Bose–Hubbard model on the simple cubic lattice at fixed chemical potential: moment bootstrap

Each site of the infinite simple cubic lattice holds any number of bosons, n = b†b. A site has 6 neighbours.
H = −Σ_⟨ij⟩ (b_i†b_j + h.c.) + 15 Σ n_i(n_i − 1) − 15 Σ n_i.
Bound e, the lowest energy per site over all particle numbers.

Bounds and proved ranges are rounded outwards (lower ends down, upper ends up). Gaps come from the rounded bounds.

For a first lower bound, dropping (b_i − b_j)†(b_i − b_j) ≥ 0 from every bond leaves 15n(n − 1) − 21n on each site. For n = 0, 1, 2, … this convex function starts 0, −21, −12, 27, so e ≥ −21.

Trial states give the upper bounds −15.152 from a mean-field product with ⟨n⟩ = 1.04 and |⟨b⟩| = 0.53; −15.234 from a product of clusters of 4 sites. A pair gas starts from n = 1 everywhere, with energy −15. Exciting a bond to the normalized first-order correction to its two sites costs Δ = 30, with matrix element τ = 2. Let ψ be the square root of a distribution that excites disjoint bonds with weight y² each, y = 0.064. As ψ ≥ 0 and no off-diagonal element of H is positive, other hops can be dropped, and a bond that is excited with probability w adds at most w(Δ − 2τ/y). The monomer–dimer recursion gives w ≥ 0.003920. With 3 bonds per site that adds at most −0.382, so e ≤ −15.382.

The bootstrap works with the moments of a large periodic lattice's ground state, which stays a ground state when averaged over the space group, complex conjugation and the global phase. Let 1 be a neighbour of site 0, and average over the choices. Then
e = −15⟨n⟩ + 15⟨b†²b²⟩ − 6⟨b₀†b₁⟩.
Minimizing this under constraints that the ground state obeys gives a lower bound. For any operators O, the matrix ⟨O†O′⟩ is positive (positivity), and ⟨[H, O]⟩ = 0 (stationarity). As no O can lower the energy, the matrix G(O, O′) = ½⟨O†[H, O′] + O′†[H, O]⟩ is positive too (stability). For example,
G(b, b) = 15⟨n⟩ − 30⟨b†²b²⟩ + 6⟨b₀†b₁⟩
G(b†, b†) = −15 + 45⟨n⟩ + 30⟨b†²b²⟩ − 6⟨b₀†b₁⟩
G(n, n) = 6⟨b₀†b₁⟩
G(b², b²) = −60⟨b†³b³⟩ + 12⟨b₀†²b₀b₁⟩
G(b†b², b†b²) = −15⟨b†²b²⟩ − 75⟨b†³b³⟩ − 30⟨b†⁴b⁴⟩ + 12⟨b₀†²b₀b₁⟩ + 6⟨b₀†³b₀²b₁⟩
G(b†², b†²) = 360⟨n⟩ + 360⟨b†²b²⟩ + 60⟨b†³b³⟩ − 24⟨b₀†b₁⟩ − 12⟨b₀†²b₀b₁⟩
G(b, b†b²) = −15⟨b†²b²⟩ − 30⟨b†³b³⟩ + 6⟨b₀†²b₀b₁⟩

The first rung is positivity for the operators 1, b₀², b₀³, and b, b† and n on site 0 and its 6 neighbours. Later rungs add stationarity and stability, which grow with the moments in use, and these groups of operators with their adjoints (not counting any that the first rung has):
hops (12 operators): b_i†b_j, n_j on bonds at site 0
far (36 operators): b within two steps
cubics (62 operators): b_i, n_i b_i, n_i b_j, b_i†b_j² on the hops' bonds
pairs (25 operators): b_i², b_i b_j there
quartics (37 operators): b_i†²b_i², b_i†²b_i b_j, n_i n_j there
integers: ⟨O†(n₀ − m)(n₀ − m − 1)O′⟩ is positive, for m = 0…3 and O of degree 2 or less
Each dual certificate is checked in interval arithmetic. Its residual is controlled by a priori bounds ⟨b†ᵏbᵏ⟩ ≤ 1.7, 1.2, 0.38, 0.21, … for k = 1, 2, …, which follow from G(bᵏ, bᵏ) ≥ 0.

Each row keeps the earlier constraints. Where there was a choice, the first column shows the gap that each candidate would leave, and the best was taken. Gaps to −15.382 are relative to the size of the best trial state's retained hopping energy, which is 0.735.
gap if added | added | moments | largest matrix | e ≥ | gap | seconds (other candidates excluded)
– | first rung | 9 | 8 | −21.601 | 846% | 0.04
– | stationarity and stability | 15 | 8 | −21.601 | 846% | 0.03
hops 155%, far 846%, cubics 198%, pairs 846%, quartics 537%, integers 764% | hops | 58 | 20 | −16.524 | 155% | 0.06
far 155%, cubics 115%, pairs 149%, quartics 72%, integers 155%* | quartics | 138 | 57 | −15.911 | 72% | 0.2
far 72%, cubics 61%, pairs 72%, integers 69% | cubics | 355 | 57 | −15.829 | 61% | 1
far 47%, pairs 61%, integers 59% | far | 495 | 57 | −15.726 | 47% | 3
pairs 47%, integers 44% | integers | 495 | 57 | −15.706 | 44% | 3
– | pairs | 495 | 57 | −15.702 | 44% | 3
The last rung has 46 stationarity equations. Its gap is 150% without stability, 115%* without quartics, 68% without cubics, 59% without far, 58% without hops, 47% without integers, 46% without stationarity and still 44% without pairs. An asterisk means that the solver stalled short of the optimum, and the entry is the best that was certified with those constraints or some of them.

Some optimal moments of the first and last rungs follow. They are uncertified, and quantities at an optimum use their unrounded values. Extremizing a moment on the last rung, with the energy held below the best trial state's, proves a range for it. A dash marks a first-rung moment that isn't in e.
moment | first rung | last rung | proved range
⟨n⟩ | 1.20 | 1.04 | 0.97 to 1.10
⟨b†²b²⟩ | 0.24 | 0.15 | 0.02 to 0.26
⟨b₀†b₁⟩ | 1.20 | 0.39 | 0.11 to 0.51
⟨n₀n₁⟩ | – | 1.07 | 0.94 to 1.19
⟨b†³b³⟩ | – | 0.0020 | −0.0001 to 0.0076
At the last optimum, G(b, b†b²)² ≤ G(b, b) G(b†b², b†b²) reads 0.768² ≤ 13.5 × 0.712. The bounds leave open whether the density is exactly 1. In all, −15.702 ≤ e ≤ −15.382. Fitted to the last rung's moments, the operator A ≈ b₀ + 5.49n₀b₀ − 0.46 Σ_j b_j + 0.11n₀ Σ_j b_j − 0.59 Σ_j n_j b_j has ⟨A†A⟩ = 0.062 before rounding, against 1.0 for its first term alone, so its square is a nearly tight constraint.

With stationarity, stability, hops, quartics and cubics added, at other chemical potentials:
coefficient of Σ n | e ≥ | trial state's e | ⟨n⟩
0 | −2.21 | −1.87 | 0.44 to 0.80
−15/2 | −8.53 | −7.88 | 0.79 to 1.03
−45/2 | −24.38 | −23.71 | 1.07 to 1.50
−30 | −35.48 | −34.43 | 1.36 to 1.85